Rydberg blockade on a 10-site patch of the maple-leaf lattice, at detuning Δ = 3

10 atoms sit on a triangular grid of spacing 1 (dots are empty):
 1   2   .
   3   4
 5   .   6
   7   8
 .   9  10
A radius of 1.9 blockades 24 pairs: 1–2, 1–3, 1–4, 1–5, 2–3, 2–4, 3–4, 3–5, 3–6, 3–7, 4–5, 4–6, 4–8, 5–7, 5–8, 6–7, 6–8, 6–10, 7–8, 7–9, 7–10, 8–9, 8–10, 9–10. No such pair may be doubly excited. In units of half the Rabi frequency, H = −Σ σˣᵢ − Δk on the allowed configurations, where k counts excited atoms and Δ = 3. Bound the lowest energy E₀.

Bounds, including those on Hψ/ψ, ⟨k⟩ and the cliques' levels, are rounded outwards (lower ones down, upper ones up). Widths come from the printed bounds.

Keeping the blockade only inside the cliques {1,3,4,5}, {2}, {6}, {7,8,9,10} enlarges the space, which can only lower the energy. Each clique is then a superatom whose drive grows as √size, with lowest level −(3 + √(9 + 4×4))/2 = −4 and −(3 + √(9 + 4×1))/2 > −3.303, so E₀ ≥ −2×4 − 2×3.303 = −14.606.

Off-diagonal elements are ≤ 0, so E₀ ≥ min Hψ/ψ for any ψ > 0 (Barta). The N(k) configurations with k excitations leave at most F(k) atoms free to be excited. Take ψ = 1.47ᵏ. Then Hψ/ψ (last column) is lowest for an excited set that leaves the most free:
k | N | such a set | its free atoms | F | −k/1.47 − 3k − 1.47F ≥
0 | 1 | {} | {1…10} | 10 | −14.7
1 | 10 | {2} | {5…10} | 6 | −12.51
2 | 21 | {2,5} | {6,9,10} | 3 | −11.78
3 | 6 | {2,5,6} | {9} | 1 | −12.52
4 | 1 | {2,5,6,9} | {} | 0 | −14.73
So this ψ gives E₀ ≥ −14.73. From above, ψ = 5.4ᵏ weights the rows by N×29.16ᵏ ≈ 1, 292, 17,856, 148,769, 723,020. The unrounded weights give ⟨k⟩ ≥ 3.791, so E₀ ≤ −(3 + 2/5.4)⟨k⟩ ≤ −12.77.

Now let ψ be any function of k. Barta gives E₀ ≥ −13.38 if every ratio r(k) = ψ(k+1)/ψ(k) has F(k)r(k) ≤ 13.38 − 3k − k/r(k−1). Rounding each down:
  r(0) = 13.38/10 → 1.338
  r(1) = (13.38 − 3 − 1/1.338)/6 → 1.605
  r(2) = (13.38 − 6 − 2/1.605)/3 → 2.044
  r(3) = (13.38 − 9 − 3/2.044)/1 → 2.912
and finally 13.38 − 12 − 4/2.912 ≈ 0.0064 ≥ 0. This is a tridiagonal eigenproblem with squared off-diagonals (k+1)F(k) = 10, 12, 9, 4. Rayleigh's upper bound replaces F(k) by its mean (k+1)N(k+1)/N(k), giving 10, 2²×21/10 ≈ 8.40, 3²×6/21 ≈ 2.57, 4²×1/6 ≈ 2.67.

Or each excited atom brings its own factor:
atoms | neighbours | factor | true occupation ≈
2, 9 | 2: {1,3,4} | 2.93 | 0.91
1, 10 | 1: {2,3,4,5} | 0.27 | 0.001
5, 6 | 5: {1,3,4,7,8} | 2.93 | 0.91
3, 4, 7, 8 | 3: {1,2,4,5,6,7} | 0.27 | <0.0001
Of the 39 configurations, none is worse than the first of these three:
  {4,7} excited, none free: −6 − 2/0.27 ≥ −13.408
  {1,7} excited, none free: −6 − 2/0.27 ≥ −13.408
  {1,10} excited, none free: −6 − 2/0.27 ≥ −13.408
So E₀ ≥ −13.408, against −14.73 with one factor.

Barta's and Rayleigh's bounds, each optimized separately, with parameters counted after symmetry and widths relative to the 1.215593 that driving provably gains below −12:
  ψ(k), from the two tridiagonal eigenvalues (4 parameters): [−13.3758, −12.7946], 48%
  a factor per excited atom (4 parameters): [−13.3636, −13.2154], 12%
  × a function of k (7 parameters): [−13.2256, −13.2154], 0.84%
  × a factor per free atom (10 parameters): [−13.21627, −13.21559], 0.056%
  × pair factors at distance 2 in the blockade graph (15 parameters): [−13.215626, −13.215593], 0.0027%
  eigenvector (all 39 configurations): [−13.215594, −13.215593]

Eigenvectors also give E₀ ≥ −12.3071 at Δ = 2.75 and −14.1355 at 3.25. By concavity in Δ, the ground state's ⟨k⟩ lies between 4(13.215593 − 12.3071) = 3.633972 and 4(14.1355 − 13.215593) = 3.679628. So a measurement finds the one maximum independent set with probability ≥ ⟨k⟩ − 3 ≥ 0.633972 (numerically 0.70).